A one-dimensional cluster A₃BC with contact forces

The real line holds three bosons A of mass 1, one particle B of mass 1 and one particle C of mass 2. H = Σpᵢ²/2mᵢ + Σgᵢⱼδ(xᵢ − xⱼ) over ten pairs (ħ = 1), where g(AA) = −1, g(AB) = −2, g(AC) = −1 and g(BC) = −3. Is A₃BC stable, and where is the bottom E of its spectrum?

Decimal bounds, including those on the margin of stability, are rounded outwards (lower ones down, upper ones up). Percentages come from the printed bounds.

A pair of reduced mass μ has the cusp exp(−κ|x|), with κ = −μg: κ(AA) = 1 × 1/2 = 1/2, κ(AB) = 2 × 1/2 = 1, κ(AC) = 1 × 2/3 = 2/3 and κ(BC) = 3 × 2/3 = 2. So A₂ is bound at −½ × 1/2 × 1 = −1/4, AB is bound at −½ × 1 × 2 = −1, AC is bound at −½ × 2/3 × 1 = −1/3 and BC is bound at −½ × 2 × 3 = −3.

Hall–Post: the internal kinetic energy is the sum of the pairs' relative ones with weights (mᵢ + mⱼ)/6, and each weight divides that pair's energy. That gives E ≥ −3 × (1/4)/(1/3) − 3 × 1/(1/3) − 3 × (1/3)/(1/2) − 3/(1/2) = −77/4 = −19.2500.

Barta: E is at least the least Hψ/ψ of any positive ψ. The product ψ of the ten cusps cancels every δ, and decays in each gap at the rate a = Σκ of the pairs spanning it. With vᵢ = −∂ᵢ ln ψ/mᵢ, the ten orderings up to reflection have
ordering | a | v | Hψ/ψ = −Σ½mv² | probability, rounded to sum to 1
AAABC | 8/3, 13/3, 5, 4 | −8/3, −5/3, −2/3, 1, 2 | −29/3 | 0.1121
AAACB | 8/3, 13/3, 5, 5 | −8/3, −5/3, −2/3, 0, 5 | −53/3 | 0.0897
AABAC | 8/3, 13/3, 16/3, 4 | −8/3, −5/3, −1, 4/3, 2 | −31/3 | 0.1051
AABCA | 8/3, 13/3, 16/3, 8/3 | −8/3, −5/3, −1, 4/3, 8/3 | −97/9 | 0.1576
AACAB | 8/3, 13/3, 17/3, 5 | −8/3, −5/3, −2/3, 2/3, 5 | −163/9 | 0.0791
AACBA | 8/3, 13/3, 17/3, 8/3 | −8/3, −5/3, −2/3, 3, 8/3 | −121/9 | 0.1483
ABAAC | 8/3, 17/3, 16/3, 4 | −8/3, −3, 1/3, 4/3, 2 | −13 | 0.0804
ABACA | 8/3, 17/3, 16/3, 8/3 | −8/3, −3, 1/3, 4/3, 8/3 | −121/9 | 0.1205
ACAAB | 8/3, 16/3, 17/3, 5 | −8/3, −4/3, −1/3, 2/3, 5 | −163/9 | 0.0643
BAAAC | 5, 17/3, 16/3, 4 | −5, −2/3, 1/3, 4/3, 2 | −53/3 | 0.0429
The least value, in AACAB and ACAAB, proves E ≥ −163/9 ≥ −18.1112. The probabilities go as 1/Πa, and averaging with their unrounded values gives E ≤ −163393/12133 ≤ −13.4668.

The v need not be a gradient. Squaring ∂ᵢ + mᵢvᵢ proves E ≥ −max Σ½mv² whenever the separation speeds of two neighbours, before and after their exchange, add up to at least −2g: 2 for AA, 4 for AB, 2 for AC and 6 for BC. The optimum rounds to this, with v reversed and negated in mirror images.
ordering | v | Σ½mv²
AAABC | −2.95, −1.95, −0.95, 0.58, 2.63 | 13.78885
AAACB | −2.58, −1.58, −0.58, 0.27, 4.22 | 13.7217
AABAC | −3.06, −2.06, −0.97, 1.5, 2.31 | 13.73515
AABCA | −3.02, −2.02, −1.06, 1.63, 2.82 | 13.7953
AACAB | −2.5, −1.5, −0.46, 0.69, 4.26 | 13.77345
AACBA | −2.7, −1.7, −0.67, 2.64, 3.07 | 13.73615
ABAAC | −3.2, −2.6, 0.31, 1.31, 2.09 | 13.7742
ABACA | −3.14, −2.63, 0.41, 1.38, 2.6 | 13.7567
ACAAB | −2.42, −1.19, −0.23, 0.77, 4.26 | 13.741
BAAAC | −4.26, −0.86, 0.14, 1.14, 1.91 | 13.7513
In AACBA, for instance, AA has 2 × 1 = 2, AC has 1.03 + 0.97 = 2 with ACABA, CB has 3.31 + 2.69 = 6 with AABCA and BA has 0.43 + 3.57 = 4 with AACAB. Hence E ≥ −13.7953.

For an upper bound, let the rate in a gap depend freely on the two groups that it separates: a = 2.8 for A–A₂BC, 4.5 for B–A₃C, 4.4 for C–A₃B, 4.5 for A₂–ABC, 5.6 for AB–A₂C, 5.5 for AC–A₂B and 5.2 for BC–A₃.
ordering | probability | v | Σ½mv² | contacts Σga
AAABC | 0.1006 | −2.8, −1.7, −0.7, 0.8, 2.2 | 10.77 | −2.8 − 4.5 − 10.4 − 13.2 = −30.9
AAACB | 0.0983 | −2.8, −1.7, −0.7, 0.35, 4.5 | 15.86 | −2.8 − 4.5 − 5.2 − 13.5 = −26
AABAC | 0.0951 | −2.8, −1.7, −1, 1.1, 2.2 | 11.31 | −2.8 − 9 − 11 − 4.4 = −27.2
AABCA | 0.1494 | −2.8, −1.7, −1, 1.35, 2.8 | 11.61 | −2.8 − 9 − 16.5 − 2.8 = −31.1
AACAB | 0.0913 | −2.8, −1.7, −0.55, 1.1, 4.5 | 16.40 | −2.8 − 4.5 − 5.6 − 9 = −21.9
AACBA | 0.1467 | −2.8, −1.7, −0.55, 2.8, 2.8 | 13.51 | −2.8 − 4.5 − 16.8 − 5.6 = −29.7
ABAAC | 0.0764 | −2.8, −2.8, 0.1, 1.1, 2.2 | 13.29 | −5.6 − 11.2 − 5.5 − 4.4 = −26.7
ABACA | 0.1200 | −2.8, −2.8, 0.1, 1.35, 2.8 | 13.59 | −5.6 − 11.2 − 5.5 − 2.8 = −25.1
ACAAB | 0.0747 | −2.8, −1.35, −0.1, 1.1, 4.5 | 16.48 | −2.8 − 5.5 − 5.6 − 9 = −22.9
BAAAC | 0.0475 | −4.5, −1.1, 0.1, 1.1, 2.2 | 16.18 | −9 − 5.6 − 5.5 − 4.4 = −24.5
The unrounded entries give E ≤ −13.6035, and sums of 3, 8 and 24 such functions, with identical particles told apart and then symmetrized, give −13.6292, −13.6466 and −13.6596 (3.1 s).

Against E ≤ −13.6596, relative gaps are 41% for Hall–Post, 33% for Barta and 0.72% for the unrounded v, whose bound is −13.7576 (30 ms). Uncertified, the optimum's multipliers (and the trial state) give probability 0.145 (0.147) to AACBA, 0.136 (0.144) to AABCA and 0.119 (0.120) to ABACA, the trial state's three likeliest orderings, while ⟨δ⟩ is 1.38 (1.39) for AA, 1.78 (1.74) for AB, 1.65 (1.69) for AC and 2.57 (2.53) for BC.

The same bound on the fragments gives thresholds of at least −8.8392 for A + A₂BC, at least −5.8600 for C + A₃B, at least −5.5865 for A₂ + ABC, −4 for BC + A₃, at least −3.2062 for AC + A₂B, at least −2.9163 for B + A₃C and at least −2.2223 for AB + A₂C. So A₃BC is stable, by at least 4.8204, or about 35% of |E|.